A one-dimensional mixture of three Bose gases and one Fermi gas with contact repulsion

Spinless particles fill an infinite line, with ħ = 1, total density 1 and pair potentials λc δ(x − x′). We bound the ground-state energy per particle, E, at λ = 0.02, 0.2, 0.5 and 2.

Species | Density | Mass | c with A | c with B | c with C | c with D
A (boson) | 0.1 | 1 | 4 | 4 | 2 | 0
B (boson) | 0.3 | 1 | 4 | 4 | 4 | 0
C (boson) | 0.1 | 1.25 | 2 | 4 | 4 | 3
D (fermion) | 0.5 | 1.25 | 0 | 0 | 3 | –

Bounds on E and e(γ) are rounded outwards (lower ones down, upper ones up). Gaps come from the printed numbers.

A Lieb–Liniger gas of density n, inverse mass μ and coupling g has the energy density μn³e(γ)/2, with γ = g/(μn). Here e rises from γ at weak coupling to π²/3, and is enclosed from its integral equation, at the unrounded γ. The lowest state of any symmetry is bosonic, so this is a lower bound for any set of species that share μ and g. Split H into such pieces, where the μ's of those that hold a species add to at most its 1/mass, and the g's of those that hold a pair to at most its λc. The pieces' energies add to a lower bound. Like fermions never meet, so their coupling counts as ∞.

λ | Piece | n | μ | g | γ | e(γ) ≥ | Energy
0.02 | ABC | 0.5 | 0.56 | 0.04 | 0.143 | 0.12126 | 0.004244
0.02 | AB | 0.4 | 0.44 | 0.04 | 0.227 | 0.18462 | 0.002599
0.02 | CD | 0.6 | 0.0048 | 0.04 | 13.9 | 2.5264 | 0.001310
0.02 | D | 0.5 | 0.7952 | ∞ | ∞ | 3.2898 | 0.163503
So E ≥ 0.17165. Unused coupling: BC 0.04, CD 0.02.
0.2 | ABC | 0.5 | 0.6 | 0.4 | 1.33 | 0.79234 | 0.02971
0.2 | AB | 0.4 | 0.4 | 0.4 | 2.50 | 1.2117 | 0.01551
0.2 | CD | 0.6 | 0.048 | 0.4 | 13.9 | 2.5264 | 0.01310
0.2 | D | 0.5 | 0.752 | ∞ | ∞ | 3.2898 | 0.15462
So E ≥ 0.2129. Unused coupling: BC 0.4, CD 0.2.
0.5 | ABC | 0.5 | 0.62 | 1 | 3.23 | 1.409 | 0.0546
0.5 | AB | 0.4 | 0.38 | 1 | 6.58 | 1.992 | 0.0242
0.5 | CD | 0.6 | 0.12 | 1 | 13.9 | 2.526 | 0.0327
0.5 | D | 0.5 | 0.68 | ∞ | ∞ | 3.289 | 0.1398
So E ≥ 0.251. Unused coupling: BC 1, CD 0.5.
2 | ABC | 0.5 | 0.5 | 3.7 | 14.8 | 2.564 | 0.0801
2 | AB | 0.4 | 0.499 | 4.29 | 21.5 | 2.757 | 0.0440
2 | CD | 0.6 | 0.299 | 4.29 | 23.9 | 2.804 | 0.0905
2 | A | 0.1 | 0.001 | 0.01 | 100 | 3.162 | 2×10⁻⁶
2 | B | 0.3 | 0.001 | 0.01 | 33.3 | 2.929 | 0.00004
2 | C | 0.1 | 0.001 | 0.01 | 100 | 3.162 | 2×10⁻⁶
2 | D | 0.5 | 0.501 | ∞ | ∞ | 3.289 | 0.1030
So E ≥ 0.317. Unused coupling: AB 0.01, AC 0.3, BC 4.3, CD 1.71.

From above, a group of species shares one Lieb–Liniger wavefunction, with μ averaged over its particles and g over its pairs. Groups that overlap are independent, and add the mean field λc n n′ for each two of their species. Separate domains divide the line; n is then the density inside one, and its energy is weighted by its share.

λ | Group | Domain (share) | n | μ | g | γ | e(γ) ≤ | Energy
0.02 | ABC | 1 (1) | 0.5 | 0.96 | 0.0768 | 0.160 | 0.1345 | 0.008070
0.02 | D | 1 (1) | 0.5 | 0.8 | ∞ | ∞ | 3.290 | 0.164500
Mean field adds 0.003000, so E ≤ 0.17557.
0.2 | ABC | 1 (1) | 0.5 | 0.96 | 0.768 | 1.60 | 0.9024 | 0.05414
0.2 | D | 1 (1) | 0.5 | 0.8 | ∞ | ∞ | 3.290 | 0.16450
Mean field adds 0.03000, so E ≤ 0.2487.
0.5 | AB | 1 (0.89) | 40/89 | 1 | 2 | 4.45 | 1.673 | 0.0676
0.5 | D | 1 (0.89) | 50/89 | 0.8 | ∞ | ∞ | 3.290 | 0.2077
0.5 | C | 2 (0.11) | 10/11 | 0.8 | 2 | 2.75 | 1.285 | 0.0425
So E ≤ 0.318.
2 | AB | 1 (0.87) | 40/87 | 1 | 8 | 17.4 | 2.655 | 0.1122
2 | D | 1 (0.87) | 50/87 | 0.8 | ∞ | ∞ | 3.290 | 0.2173
2 | C | 2 (0.13) | 10/13 | 0.8 | 8 | 13.0 | 2.486 | 0.0588
So E ≤ 0.389.

Method | λ = 0.02 | λ = 0.2 | λ = 0.5 | λ = 2
E ≥, pieces of one species (0.03 s per λ) | 0.16789 | 0.1835 | 0.194 | 0.205
E ≥, pieces of up to two species (0.1 s) | 0.17039 | 0.2037 | 0.234 | 0.300
E ≥, pieces of up to three species (0.08 s) | 0.17165 | 0.2129 | 0.251 | 0.317
E ≥, pieces of up to four species (0.08 s) | 0.17165 | 0.2129 | 0.251 | 0.317
E ≤, all independent | 0.17610 | 0.2656 | 0.400 | 1.026
E ≤, one group | 1.44755 | 1.4476 | 1.448 | 1.448
E ≤, all apart | 0.28954 | 0.5795 | 0.801 | 1.163
E ≤, best grouping | 0.17557 | 0.2487 | 0.318 | 0.389
best gap/upper bound | 2.2% | 14% | 21% | 19%